Effective mass along ∇x from the ground state's density, in a tetragonal lattice with space group P4̄2m

In the infinite continuum, H = −∇² + (∇²√ρ)/√ρ has ground state √ρ, where

ρ = 1 − 0.5 C₁ + 0.2 C₂ + 0.6 C₃
C₁ = cos z
C₂ = cos x + cos y
C₃ = sin x sin y sin z

The coordinates are the phases of the reciprocal basis vectors, in which ∇² = ∂x² + ∂y² + 0.75∂z². For small k along ∇x the lowest band is φ|k|². Bound φ = m/m*, which is also a mean-field condensate's superfluid fraction at this density.

Bounds are rounded outwards (lower ones down, upper ones up). Percentages come from the printed numbers.

For periodic u, the state √ρ exp(iκ(x + u)) has energy κ²J, where J = ⟨ρ|∇(x + u)|²⟩ is a mean over the cell. The best u is exact to order κ², so φ = min J. Subdividing the cell proves 0.09 ≤ ρ ≤ 1.91, so φ ≥ 0.09. By Cauchy–Schwarz, any conserved current also gives a lower bound. A uniform one gives φ ≥ 1/⟨1/ρ⟩ ≥ 0.70, and straight streamlines (Leggett) the mean of each line's harmonic mean, φ ≥ 0.91. At fixed x, ρ averages to 1 + 0.2 cos x, so the best u(x) gives the harmonic mean of that, φ ≤ 0.980.

Any u has a residual r = ∇·ρ∇(x + u), and correcting it would lower J by exactly ⟨r (−∇·ρ∇)⁻¹ r⟩. Replacing ρ there by its extremes puts the minimum between J − R/0.09 and J − R/1.91, where R = ⟨r (−∇²)⁻¹ r⟩. These twelve waves are needed, with −∇²f = tf:

wave | t | mean square
f₁ = sin x | 1 | 1/2
f₂ = cos x sin y sin z | 2.75 | 1/8
f₃ = sin x cos z | 1.75 | 1/4
f₄ = sin y sin z | 1.75 | 1/4
f₅ = sin x cos y | 2 | 1/4
f₆ = sin 2x | 4 | 1/2
f₇ = cos x sin y sin 2z | 5 | 1/8
f₈ = cos 2x sin y sin z | 5.75 | 1/8
f₉ = cos x sin 2y sin z | 5.75 | 1/8
f₁₀ = sin 2x cos 2z | 7 | 1/4
f₁₁ = sin 2x cos 2y | 8 | 1/4
f₁₂ = sin 2x cos 2y cos 2z | 11 | 1/8

∇x·∇C₁ = 0, ∇x·∇C₂ = −f₁ and ∇x·∇C₃ = f₂. So u = 0 has r = −0.2 f₁ + 0.6 f₂ and R = 0.2²×(1/2)/1 + 0.6²×(1/8)/2.75 ≈ 0.036364, giving 0.595 ≤ φ ≤ 0.981, which gains nothing from below. Next vary u in f₁ and f₂.

−∇·(C₁∇f₁) = f₃
−∇·(C₂∇f₁) = f₅ + f₆
−∇·(C₃∇f₁) = −f₈
−∇·(C₁∇f₂) = (7/4) f₇
−∇·(C₂∇f₂) = (7/8) f₄ + (15/8) f₈ + (15/8) f₉
−∇·(C₃∇f₂) = (1/4) f₆ − (7/16) f₁₀ − (1/2) f₁₁ + (11/16) f₁₂

With coefficients c₁ and c₂, J = 1 + 0.2 c₁ − 0.15 c₂ + 0.5 c₁² + 0.34375 c₂². Near its minimum, u = −0.2 f₁ + 0.22 f₂ has J ≈ 0.9636 and
r = −0.005 f₂ − 0.1 f₃ − 0.0385 f₄ + 0.04 f₅ + 0.007 f₆ + 0.1925 f₇ − 0.2025 f₈ − 0.0825 f₉ + 0.05775 f₁₀ + 0.066 f₁₁ − 0.09075 f₁₂.
Then R ≈ 0.00416 (its largest parts being 34% from f₃, 22% from f₇ and 21% from f₈), so 0.917 ≤ φ ≤ 0.962. The best u has the symmetry of ∇x·∇ρ, and all such waves up to a cutoff give:

symmetrized waves in u | J ≤ | φ ≥ | φ ≤ | width/(1 − φ) | time
6 with t ≤ 2.75 | 0.962 | 0.932 | 0.961 | 69% | 0.8 ms
15 with t ≤ 5 | 0.961 | 0.940 | 0.960 | 47% | 0.8 ms
33 with t ≤ 9 | 0.9583 | 0.9546 | 0.9581 | 8.3% | 1 ms
76 with t ≤ 16 | 0.95782 | 0.95698 | 0.95778 | 1.9% | 1 ms
168 with t ≤ 26.75 | 0.95771 | 0.95754 | 0.95770 | 0.38% | 3 ms
374 with t ≤ 45.75 | 0.957681 | 0.957667 | 0.957681 | 0.033% | 8 ms
496 with t ≤ 55 | 0.9576794 | 0.9576742 | 0.9576791 | 0.012% | 12 ms

So 1.0441911 ≤ m*/m ≤ 1.0441965. Second order in ρ − 1 gives 1 − 0.036364, which is provably too high, by about 14% of 1 − φ. Along ∇z, φ lies in [0.8419, 0.8420], so that direction is heavier.

Changing the modulation gives:

ρ | second order | certified φ
1 − 0.25 C₁ + 0.1 C₂ + 0.3 C₃ | 0.9909 | [0.9906, 0.9907]
1 + 0.2 C₂ + 0.6 C₃ | 0.9636 | [0.9615, 0.9616]
1 − 0.5 C₁ + 0.6 C₃ | 0.9836 | [0.9818, 0.9820]
1 − 0.5 C₁ + 0.2 C₂ | 0.9800 | [0.9775, 0.9776]